Rotational levels of ²³Na¹³⁸Ba up to J = 80

For the ²Σ⁺ state of ²³Na¹³⁸Ba, with electron spin ignored, let ρ = r/(3.961 Å) > 0 be the scaled bond length and z = 1 − 1/ρ. At rotational quantum number J, in cm⁻¹,

H_J = 0.05453(−d²/dρ² + J(J + 1)/ρ²) + V, V = 37930z² − 50000z³ − 107400z⁴ − 66600z⁵ + 1400000z⁶.

The constant B = 0.05453 belongs to the reduced mass 19.705 u. V was fitted to B3LYP/def2-TZVPP energies from 3.49 to 4.77 Å (rms error 0.5 cm⁻¹ about its unrounded minimum) and made to keep a single well outside that range; the rounded numbers define H_J.

Bound the lowest eigenvalue E(J) for J ≤ 80, and the rotational constant B₀ = 0.05453⟨1/ρ²⟩ of the J = 0 state. All claims are about this model, not about experiment.

Bounds, including the coefficients of linear ones, the range of B₀'s percentage change and any figure marked "at least", are rounded outwards (lower ones down, upper ones up). Gaps and percentages come from the printed numbers.

By Sturm's theorem V ≥ 22726(z − 0.0005)² − 0.015 for all z < 1. The right side is Kratzer's potential, 22726/ρ² − 45429.27/ρ + 22703.26. Its 1/ρ² term joins the centrifugal one, leaving a Coulomb problem at any J. With g = 22726/0.05453 = 416761.416 and n = ½ + √(g + (J + ½)²),

E(J) ≥ 22726·0.9995²·(1 − g/n²) − 0.015.

At J = 0, n = 646.070806 and E ≥ 35.12; at J = 80, n = 651.070262 and E ≥ 381.91. The curve 22600z², also under V and with its own g = 414450.761, gives a lower bound β on the next level when n is raised by 1.

Trial functions ρ^p exp(−bρ) have rational moments. For J = 0 take p = 829 and b = 827, so that (1658 − k)⟨zᵏ⁺¹⟩ = (4 − 2k)⟨zᵏ⟩ + k⟨zᵏ⁻¹⟩ and ⟨z⟩ = 0.00241, ⟨z²⟩ = 0.000606412, ⟨z³⟩ = 2.914×10⁻⁶, ⟨z⁴⟩ = 1.096×10⁻⁶, ⟨z⁵⟩ = 4.40×10⁻⁹ and ⟨z⁶⟩ = 3.30×10⁻⁹. The kinetic energy is 0.05453·827²/1657 = 22.5073 and ⟨V⟩ = 23.0012 − 0.1457 − 0.1177 − 0.0003 + 0.0046. The sum ε, rounded up below, is an upper bound, and with the variance σ² Temple's lower bound is ε − σ²/(β − ε).

J | Kratzer's bound | p | b | ε | σ² | β | Temple's bound
0 | 35.12 | 829 | 827 | 45.250 | 3.33 | 104.96 | 45.193
20 | 57.92 | 828.5 | 826 | 68.042 | 3.35 | 127.68 | 67.985
40 | 123.90 | 826 | 822 | 134.089 | 3.44 | 193.41 | 134.030
60 | 232.31 | 822.4 | 816 | 242.926 | 3.57 | 301.42 | 242.864
80 | 381.91 | 816.8 | 807 | 393.776 | 3.78 | 450.46 | 393.708

At J = 80 the gap between the bounds, relative to the rotational energy 348.5, is 3.4% with Kratzer's curve (200 ms) and 0.020% with Temple's (80 ms, given β). Mixing in the powers ρ^(p−2) to ρ^(p+2) gives [393.760381, 393.760445], or 1.8×10⁻⁵% (3 ms, given β, p and b), and with ρ^(p−4) to ρ^(p+4) the gap is 2.9×10⁻⁸% (7 ms). Those nine functions give 45.2370327 ≤ E(0) ≤ 45.2370328, 68.0291105 ≤ E(20) ≤ 68.0291106, 134.0758741 ≤ E(40) ≤ 134.0758743, 242.9114440 ≤ E(60) ≤ 242.9114442 and 393.7604365 ≤ E(80) ≤ 393.7604366.

H_J is linear in λ = J(J + 1), so E is a minimum of linear functions and concave in λ. It lies above the chord from λ = 0 to 6480, and below the line given by the J = 0 trial function, whose ⟨1/ρ²⟩ is 1654²/(1658·1657). For all 81 values of J at once,

45.237 + 0.0537844λ ≤ E(J) ≤ 45.25 + 0.0543λ.

At J = 40 (λ = 1640) this reads 133.443416 ≤ E ≤ 134.302. The chord loses 0.63 there, against 10 for Kratzer's curve.

B₀ is the slope at λ = 0, so it lies between the slopes of the chords on either side. The operator is just as well defined for the unphysical λ = ±¼. Thirteen functions give E ≥ 45.2234577261 at λ = −¼, E ≤ 45.2370327700 at 0 and E ≥ 45.2506078037 at ¼, so 0.054300134 ≤ B₀ ≤ 0.054300176. Zero-point motion thus changes the rotational constant of ²³Na¹³⁸Ba by −0.4216% to −0.4214%. Dunham's first-order estimate, with ω = 2√(0.05453·37930) and a₁ = −50000/37930 − 2, is B + 3B²(1 + a₁)/ω = 0.05430264, too high by at least 2.4×10⁻⁶.

Concavity also makes the rigid rotor E(0) + B₀λ an upper bound. Its certified excess, beside the usual centrifugal estimate (0.05453²/37930)λ², is:

J | excess | estimate
20 | [0.013978, 0.013997] | 0.013829
40 | [0.213378, 0.213448] | 0.21085
60 | [1.06407, 1.06424] | 1.0501
80 | [3.34146, 3.34174] | 3.2918

At J = 80 the estimate is too low by at least 0.049.

Gaps and ratios use the printed bounds unless stated. Intermediate decimals and uncertified values are each rounded from full precision.